Lehmann's bounds on four ³B₂ levels of He₂H³⁺ (isosceles triangle with apex angle 75°, R = 1.25 bohr)

Two electrons move in the continuum around fixed nuclei: He(1) and He(2) are each a distance R from H, at an angle of 75°, where R = 1.25. In atomic units Ĥ = h₁ + h₂ + 1/r₁₂, with h = −∇²/2 − 2/r_He(1) − 1/r_H − 2/r_He(2). Energies omit the nuclear repulsion, 2·2/1.25 + 4/1.522 ≈ 5.828. The point group is C2v, with He(1) at (0, 0.76, −0.20), H at (0, 0, 0.79) and He(2) at (0, −0.76, −0.20). In the sector ³B₂ (transforming like y), the levels are E₀ ≤ E₁ ≤ …, with each multiplet counted once. Enclose the lowest few together.

Energy bounds are rounded outwards (lower ones and ρ down, upper ones up), and certified gaps are rounded up. Heights above E₀ and their percentages come from the printed bounds.

The states of h below −0.63 are counted by the eigenvalues above 1 of its Birman–Schwinger kernel. Expanding that in 1950 Sturmians, with a bound on the rest, shows that eigenvalue number 30 is at most 0.954, so there are only 29: 12×a₁ + 7×b₂ + 7×b₁ + 3×a₂. Gaussian orbitals |i⟩ approximate those, and 3×a₁ + 2×b₂ + a₂ + 2×b₁ more allow for correlation. Bounds on their residuals prove h ≥ Σ eᵢ|i⟩⟨i| − 0.63(1 − P), where P projects on all 37. These are the main ones used below, with their radius about the centre of charge, their mean inverse distance from each kind of centre (which shows where they sit) and their e:

orbital | √⟨r²⟩ | ⟨1/r_He(1)⟩ | ⟨1/r_H⟩ | e
1a₁ | 0.942 | 1.35 | 1.00 | −4.537
1b₂ | 1.14 | 1.46 | 0.77 | −3.560
2a₁ | 1.39 | 0.80 | 1.30 | −2.568
3a₁ | 2.3 | 0.58 | 0.54 | −1.765
2b₂ | 2.3 | 0.58 | 0.58 | −1.481
3b₂ | 2.6 | 0.53 | 0.43 | −1.371
4b₂ | 4.0 | 0.33 | 0.33 | −0.815
5b₂ | 4.1 | 0.32 | 0.32 | −0.809

Without repulsion a configuration has its bare energy, the sum of its e. A state with an electron outside P is only known to lie above −4.537 − 0.63 = −5.167, a ceiling on every bound from these orbitals. Bazley's projection restores part of the repulsion: by Cauchy–Schwarz, 1/r₁₂ is at least the operator that is (Q r₁₂ Q)⁻¹ on a set Q of configurations and 0 elsewhere, so that replacement lowers every level.

Alone in Q, a configuration is lifted by 1/⟨r₁₂⟩, which is less than its true ⟨1/r₁₂⟩, while the others stay at their bare energies. The lowest few are:

sector | configuration | bare | ⟨r₁₂⟩ | bare + 1/⟨r₁₂⟩ | ⟨1/r₁₂⟩
³B₂ | 1a₁ 1b₂ | −4.537 − 3.560 = −8.097 | 1.671 | −7.50 | 0.673
³B₂ | 1b₂ 2a₁ | −3.560 − 2.568 = −6.128 | 1.737 | −5.55 | 0.663
³B₂ | 1a₁ 2b₂ | −4.537 − 1.481 = −6.018 | 2.347 | −5.59 | 0.509
³B₂ | 1a₁ 3b₂ | −4.537 − 1.371 = −5.908 | 2.601 | −5.52 | 0.461
³B₂ | 1a₁ 4b₂ | −4.537 − 0.815 = −5.352 | 3.855 | −5.09 | 0.316
³B₂ | 1a₁ 5b₂ | −4.537 − 0.809 = −5.346 | 3.973 | −5.09 | 0.308
³B₂ | 1b₂ 3a₁ | −3.560 − 1.765 = −5.325 | 2.398 | −4.91 | 0.514

That projection supplies a ρ ≤ Eₙ. Take the lowest n Ritz functions ψ of K correlated Gaussians, with upper bounds λ and residuals r = (Ĥ − λ)ψ. If their matrix of (Ĥ − x)(Ĥ − ρ) has k negative eigenvalues, then at least k levels lie between x and ρ, so Eₙ₋ₖ > x. That is Lehmann's bound. Even with half its kinetic energy, h is certified to stay above −6.6. So with T the electrons' kinetic energy and any s > 0, Ĥ + c ≥ (T + s)/2 for c = 13.2 + s/2. Dividing the product by Ĥ + c gives a weighted bound, in which (ρ + c)μ takes the place of ‖r‖² when x is near λ, for a certified μ ≥ 2⟨r|(T + s)⁻¹|r⟩. For comparison, "one by one" estimates the gap from applying that to single functions from the top down, each taking as its ρ the better of the result for the level above and Bazley's bound on it.

³B₂ has 15·9 (a₁⊗b₂) + 9·4 (b₁⊗a₂) = 171 configurations. With Q made from the lowest orbitals:

orbitals | size of Q | E₀ ≥ | E₁ ≥ | E₂ ≥ | E₃ ≥ | E₄ ≥
2 | 1 | −7.499 | −6.128 | −6.018 | −5.908 | −5.352
3 | 2 | −7.499 | −6.018 | −5.908 | −5.553 | −5.352
6 | 4 | −7.482 | −6.018 | −5.908 | −5.552 | −5.352
9 | 13 | −7.477 | −5.601 | −5.550 | −5.486 | −5.352
13 | 21 | −7.476 | −5.600 | −5.541 | −5.486 | −5.352
29 | 105 | −7.471 | −5.590 | −5.534 | −5.475 | ceiling
33 | 140 | −7.457 | −5.583 | −5.527 | −5.465 | ceiling
37 | 171 | −7.449 | −5.576 | −5.520 | −5.459 | ceiling

Take n = 4, ρ = −5.167, s = 5 and c = 15.7. In brackets is each Ritz value's gap to its weighted lower bound, with both rounded outwards:

K | λ₀ | λ₁ | λ₂ | λ₃ | seconds
8 | −7.328 (no bound) | −5.405 (no bound) | −5.278 (no bound) | −5.004 (no bound) | 0.6
16 | −7.402 (1.751) | −5.484 (2.967) | −5.434 (2.423) | −5.362 (2.307) | 1.2
32 | −7.426 (0.109) | −5.544 (1.394) | −5.481 (0.996) | −5.420 (0.951) | 2.4
64 | −7.435 (0.019) | −5.561 (0.227) | −5.498 (0.246) | −5.439 (0.293) | 6.2
128 | −7.4368 (0.0031) | −5.565 (0.037) | −5.502 (0.044) | −5.442 (0.055) | 19
256 | −7.43713 (0.00043) | −5.5659 (0.0053) | −5.5027 (0.0054) | −5.4436 (0.0083) | 71

At K = 256, the certified gaps compare with the estimates from the matrix's diagonal alone:

level | ‖r‖²/(ρ − λ) | unweighted gap | μ(ρ + c)/(ρ − λ) | weighted gap | one by one
E₀ | 0.390/2.27013 ≈ 0.17 | 0.19 | 8.99×10⁻⁵·10.533/2.27013 ≈ 0.00042 | 0.00043 | 0.00049
E₁ | 0.359/0.3989 ≈ 0.90 | 1.4 | 0.000197·10.533/0.3989 ≈ 0.0052 | 0.0053 | 0.044
E₂ | 0.400/0.3357 ≈ 1.2 | 0.96 | 0.000170·10.533/0.3357 ≈ 0.0053 | 0.0054 | 0.034
E₃ | 0.331/0.2766 ≈ 1.2 | 0.95 | 0.000217·10.533/0.2766 ≈ 0.0083 | 0.0083 | 0.0083

level | leading configurations (uncertified) | best enclosure | height above E₀
E₀ | 1a₁ 1b₂ over 99% | [−7.43756, −7.43713] | —
E₁ | 1a₁ 2b₂ 78%, 1a₁ 3b₂ 10% | [−5.5712, −5.5659] | [1.86593, 1.87166] (±0.15%)
E₂ | 1b₂ 2a₁ 57%, 1a₁ 3b₂ 40% | [−5.5081, −5.5027] | [1.92903, 1.93486] (±0.15%)
E₃ | 1a₁ 3b₂ 44%, 1b₂ 2a₁ 33% | [−5.4519, −5.4436] | [1.98523, 1.99396] (±0.22%)